Three lower bounds compared for a sextic potential in four dimensions

(a) A particle in four dimensions has H = −∇² + V with V = 2r⁶ + 2r⁴ − 4r² (ħ²/2m = 1). E₀ is its lowest energy. Bound E₀ by a solvable potential, by a factorization and by Temple's inequality.
(b) As in (a), with V = 4r⁶ + 2r⁴ − 4r².

Bounds are rounded outwards (lower ones down, upper ones up). Gaps, percentages and ratios of misses come from the rounded numbers as printed.

(a) The ground state has no node, so work among radial states. Here ∇²ψ = ψ″ + 3ψ′/r, with weight r³.

The harmonic potential V₀ = 4r² has levels eₙ = 2(4n + 4). Since
  V − V₀ + 25/6 = 2r⁶ + 2r⁴ − 8r² + 25/6 = 2r²(r² − 1)² + 6(r² − 5/6)² ≥ 0
min–max gives E₀ ≥ 8 − 25/6 = 23/6.

For real W(r), integrating ‖ψ′ + Wψ‖² by parts gives H = A†A + U, with A = d/dr + W and U = V + div W − W², where div W = W′ + 3W/r (it is enough to treat ψ that vanish near r = 0). As A†A ≥ 0, E₀ ≥ inf U, and a number lies under U if the difference can be written with no negative term. With W = br³ + ar, U = (2 − b²)r⁶ + (2 − 2ab)r⁴ + (−a² + 6b − 4)r² + 4a, and inf U is largest near a = 1.48 and b = 1.16. For W = 29r³/25 + 37r/25,
  div W = 174r²/25 + 148/25 and W² = 841r⁶/625 + 2146r⁴/625 + 1369r²/625
  U = 409r⁶/625 − 896r⁴/625 + 481r²/625 + 148/25
  U − 147/25 = 409r⁶/625 − 896r⁴/625 + 481r²/625 + 1/25 = (409/625)r²(r² − 7/6)² + (7/75)(r² − 109/168)² + 43/60480 ≥ 0
so E₀ ≥ 147/25 = 5.88.

Let E₁ be the next level in this sector. The harmonic potential V₀ = 9r² has levels eₙ = 3(4n + 4). Since
  V − V₀ + 75/8 = 2r⁶ + 2r⁴ − 13r² + 75/8 = 2r²(r² − 1)² + 6(r² − 5/4)² ≥ 0
min–max gives E₁ ≥ 24 − 75/8 = 117/8. If E₁ ≥ ρ, then (H − E₀)(H − ρ) ≥ 0, so a state of mean energy η < ρ and variance σ² gives Temple's bounds η − σ²/(ρ − η) ≤ E₀ ≤ η.

For ψ = (1 + r²)φ with φ = e^(−2r²), (H − 6)ψ = (2r⁸ + 4r⁶ − 18r⁴ + 6r² + 2)φ. Averaging over the normalized φ², ⟨rⁿ⁺²⟩/⟨rⁿ⟩ = (n + 4)/8, so ⟨r²⟩ = 1/2, ⟨r⁴⟩ = 3/8, ⟨r⁶⟩ = 3/8, ⟨r⁸⟩ = 15/32, ⟨r¹⁰⟩ = 45/64, ⟨r¹²⟩ = 315/256, ⟨r¹⁴⟩ = 315/128 and ⟨r¹⁶⟩ = 2835/512. Then
  ‖ψ‖² = ⟨r⁴ + 2r² + 1⟩ = 3/8 + 1 + 1 = 19/8
  (ψ, (H − 6)ψ) = ⟨2r¹⁰ + 6r⁸ − 14r⁶ − 12r⁴ + 8r² + 2⟩ = 45/32 + 45/16 − 21/4 − 9/2 + 4 + 2 = 15/32
  ‖(H − 6)ψ‖² = ⟨4r¹⁶ + 16r¹⁴ − 56r¹² − 120r¹⁰ + 380r⁸ − 200r⁶ − 36r⁴ + 24r² + 4⟩ = 2835/128 + 315/8 − 2205/32 − 675/8 + 1425/8 − 75 − 27/2 + 12 + 4 = 1775/128
so η = 6 + (15/32)/(19/8) = 471/76 and σ² = (1775/128)/(19/8) − (15/76)² = 8375/1444. Thus E₀ ≥ 471/76 − (8375/1444)/(117/8 − 471/76) = 28229/5124 > 5.50.

So 5.88 ≤ E₀ ≤ 6.20, a gap of 4.4% of the zero-point energy (7.29). Numerically (uncertified) E₀ ≈ 6.027. On the same scale the lower bounds 3.83, 5.88 and 5.50 miss it by 30%, 2.0% and 7.2%, and the upper by 2.4%. Here the factorization comes 0.527/0.147 ≈ 3.6 times closer than Temple's inequality.

(b) The harmonic potential V₀ = 9r² has levels eₙ = 3(4n + 4). Since
  V − V₀ + 29/4 = 4r⁶ + 2r⁴ − 13r² + 29/4 = (r² − 1)²(4r² + 1) + 9(r² − 5/6)² ≥ 0
min–max gives E₀ ≥ 12 − 29/4 = 19/4.

With W = br³ + ar, U = (4 − b²)r⁶ + (2 − 2ab)r⁴ + (−a² + 6b − 4)r² + 4a, and inf U is largest near a = 1.82 and b = 1.48. For W = 3r³/2 + 29r/16,
  div W = 9r² + 29/4 and W² = 9r⁶/4 + 87r⁴/16 + 841r²/256
  U = 7r⁶/4 − 55r⁴/16 + 439r²/256 + 29/4
  U − 29/4 = 7r⁶/4 − 55r⁴/16 + 439r²/256 = (7/4)r²(r² − 55/56)² + 3r²/112 ≥ 0
so E₀ ≥ 29/4 = 7.25.

The harmonic potential V₀ = 16r² has levels eₙ = 4(4n + 4). Since
  V − V₀ + 72/5 = 4r⁶ + 2r⁴ − 20r² + 72/5 = 4r²(r² − 1)² + 10(r² − 6/5)² ≥ 0
min–max gives E₁ ≥ 32 − 72/5 = 88/5.

For ψ = φ = e^(−2r²), (H − 16)ψ = (4r⁶ + 2r⁴ − 20r²)φ. Averaging over the normalized φ², ⟨rⁿ⁺²⟩/⟨rⁿ⟩ = (n + 4)/8, so ⟨r²⟩ = 1/2, ⟨r⁴⟩ = 3/8, ⟨r⁶⟩ = 3/8, ⟨r⁸⟩ = 15/32, ⟨r¹⁰⟩ = 45/64 and ⟨r¹²⟩ = 315/256. Then
  (ψ, (H − 16)ψ) = ⟨4r⁶ + 2r⁴ − 20r²⟩ = 3/2 + 3/4 − 10 = −31/4
  ‖(H − 16)ψ‖² = ⟨16r¹² + 16r¹⁰ − 156r⁸ − 80r⁶ + 400r⁴⟩ = 315/16 + 45/4 − 585/8 − 30 + 150 = 1245/16
so η = 16 − 31/4 = 33/4 and σ² = 1245/16 − (31/4)² = 71/4. Thus E₀ ≥ 33/4 − (71/4)/(88/5 − 33/4) = 4751/748 > 6.35.

So 7.25 ≤ E₀ ≤ 8.25, a gap of 12% of the zero-point energy (8.51). Numerically (uncertified) E₀ ≈ 7.476. On the same scale the lower bounds 4.75, 7.25 and 6.35 miss it by 32%, 2.7% and 13%, and the upper by 9.1%. Here the factorization comes 1.126/0.226 ≈ 5.0 times closer than Temple's inequality.